Weighted Anderson clusters for a spin-½ Heisenberg strip with five sites and two triangles per cell

Each cell n ∈ ℤ has spins aₙ, bₙ, cₙ, dₙ and fₙ of length ½ (ħ = 1), and

H = Σₙ [aₙ·bₙ + aₙ·cₙ + bₙ·dₙ + cₙ·dₙ + bₙ·cₙ + dₙ·fₙ + fₙ·aₙ₊₁].

Bound the ground-state energy per cell, e, by sharing each coupling among its copies in a finite cluster, equally and then optimally.

Gaps come from the printed, rounded bounds.

If the translates of K add up to H, then e is at least K's lowest level. All bounds are verified and rounded outwards. On the consecutive sites f₁, a₂, b₂, c₂, d₂, f₂ (written f₁…f₂), equal shares give

K = a₂·b₂ + a₂·c₂ + b₂·d₂ + c₂·d₂ + b₂·c₂ + d₂·f₂ + f₁·a₂.

The sectors of K begin at −2.25 for total spin 0 (5 multiplets), −2.201 for 1 (9), −0.616 for 2 (5) and 1.75 for 3 (1). So e ≥ −2.25.

On d₁…f₂, equal shares give

K = a₂·b₂ + a₂·c₂ + b₂·d₂ + c₂·d₂ + b₂·c₂ + (1/2) (d₁·f₁ + d₂·f₂) + f₁·a₂.

The sectors of K begin at −2.3111 for total spin ½ (14 multiplets), −1.945 for 3/2 (14), −0.542 for 5/2 (6) and 1.75 for 7/2 (1). So e ≥ −2.312.

The lowest multiplet has ⟨d₁·f₁⟩ = −0.65 and ⟨d₂·f₂⟩ = −0.21. To first order, moving part of a positive coupling to a copy with a higher mean raises the level. Optimizing and rounding gives

K = a₂·b₂ + a₂·c₂ + b₂·d₂ + c₂·d₂ + b₂·c₂ + 0.1 d₁·f₁ + 0.9 d₂·f₂ + f₁·a₂.

The sectors of K begin at −2.2032 for total spin ½, −2.140 for 3/2, −0.594 for 5/2 and 1.75 for 7/2. So e ≥ −2.204. This cluster's −2.202 in the table below uses the shares before rounding.

Matrix-product states of bond dimension χ give e ≤ −2.005 (χ = 2), −2.146 (χ = 4) and −2.147 (χ = 8 to 48). For 14 of the 37 clusters tried, picked by their results, the table has the lower bound with equal shares, that level's total spin, and the bound with optimized shares. A gap is the distance to −2.147 as a fraction of |e| ≈ 2.147.

cluster | spins | states | equal shares | total spin | gap | optimized | gap | time
f₁…f₂ | 6 | 64 | −2.25 | 0 | 4.8% | −2.25 | 4.8% | 0.01 s
d₁…f₂ | 7 | 128 | −2.312 | ½ | 7.7% | −2.202 | 2.6% | 0.04 s
a₁…c₂ | 8 | 256 | −2.603 | 0 | 21% | −2.196 | 2.3% | 0.05 s
b₁…f₂ | 9 | 512 | −2.367 | ½ | 10% | −2.175 | 1.3% | 0.04 s
a₁…f₂ | 10 | 1024 | −2.408 | 0 | 12% | −2.173 | 1.2% | 0.08 s
b₁…a₃ | 10 | 1024 | −2.582 | 0 | 20% | −2.175 | 1.3% | 0.1 s
c₁…b₃ | 10 | 1024 | −2.634 | 0 | 23% | −2.195 | 2.2% | 0.08 s
d₁…c₃ | 10 | 1024 | −2.582 | 0 | 20% | −2.175 | 1.3% | 0.1 s
f₁…d₃ | 10 | 1024 | −2.408 | 0 | 12% | −2.173 | 1.2% | 0.1 s
f₁…f₃ | 11 | 2048 | −2.175 | 3/2 | 1.3% | −2.163 | 0.75% | 0.2 s
d₁…f₃ | 12 | 4096 | −2.257 | 1 | 5.1% | −2.163 | 0.75% | 0.4 s
a₁…c₃ | 13 | 8192 | −2.394 | ½ | 12% | −2.166 | 0.88% | 1 s
b₁…f₃ | 14 | 16384 | −2.298 | 1 | 7.0% | −2.160 | 0.61% | 2 s
f₁…c₄ | 14 | 16384 | −2.298 | 1 | 7.0% | −2.160 | 0.61% | 2 s

So −2.160 ≤ e ≤ −2.147. The lower bound comes from the row b₁…f₃, by a separate certificate that is not printed. The cluster c₁…b₃, which cuts a₁·c₁, b₁·d₁, b₁·c₁ on the left and a₃·c₃, b₃·d₃, b₃·c₃ on the right, leaves an optimized gap of 0.048, which is 1.8 times the 0.026 of a₁…f₂, which cuts f₀·a₁ on the left and f₂·a₃ on the right.

On f₁…c₄, the rounded shares below, listed from left to right, prove e ≥ −2.163. This cluster's −2.160 in the table above uses the shares before rounding. At the optimum, some state of the lowest level gives all copies of a term one mean. The means are uncertified.

term | copies' means at equal shares | new shares | common mean at the optimum | trial state
aₙ·bₙ | −0.39, −0.43, 0.00 | 0.25, 0.65, 0.1 | −0.422 | −0.423
aₙ·cₙ | −0.39, −0.43, 0.00 | 0.25, 0.65, 0.1 | −0.422 | −0.423
bₙ·dₙ | −0.42, −0.45 | 0.55, 0.45 | −0.422 | −0.423
cₙ·dₙ | −0.42, −0.45 | 0.55, 0.45 | −0.422 | −0.423
bₙ·cₙ | 0.25, 0.25, −0.75 | 0.34, 0.6, 0.06 | 0.250 | 0.250
dₙ·fₙ | −0.38, −0.27 | 0.6, 0.4 | −0.361 | −0.353
fₙ·aₙ₊₁ | −0.44, −0.30, −0.67 | 0.19, 0.67, 0.14 | −0.360 | −0.353

Periodic rings have the uncertified energies per cell −2.1533 for 2 cells (inside [−2.160, −2.147]) and −2.1479 for 3 (inside).

With coupling J on fₙ·aₙ₊₁, the cluster d₁…f₂ has these rounded best shares. The upper bounds use χ ≤ 16.

J | equal-share bound | shares of dₙ·fₙ | e ≥ | e ≤
0.25 | −2.179 | 0, 1 | −1.9780 | −1.9717
0.5 | −2.204 | 0, 1 | −2.028 | −2.010
1.5 | −2.499 | 0.25, 0.75 | −2.449 | −2.358
2 | −2.748 | 0.38, 0.62 | −2.732 | −2.627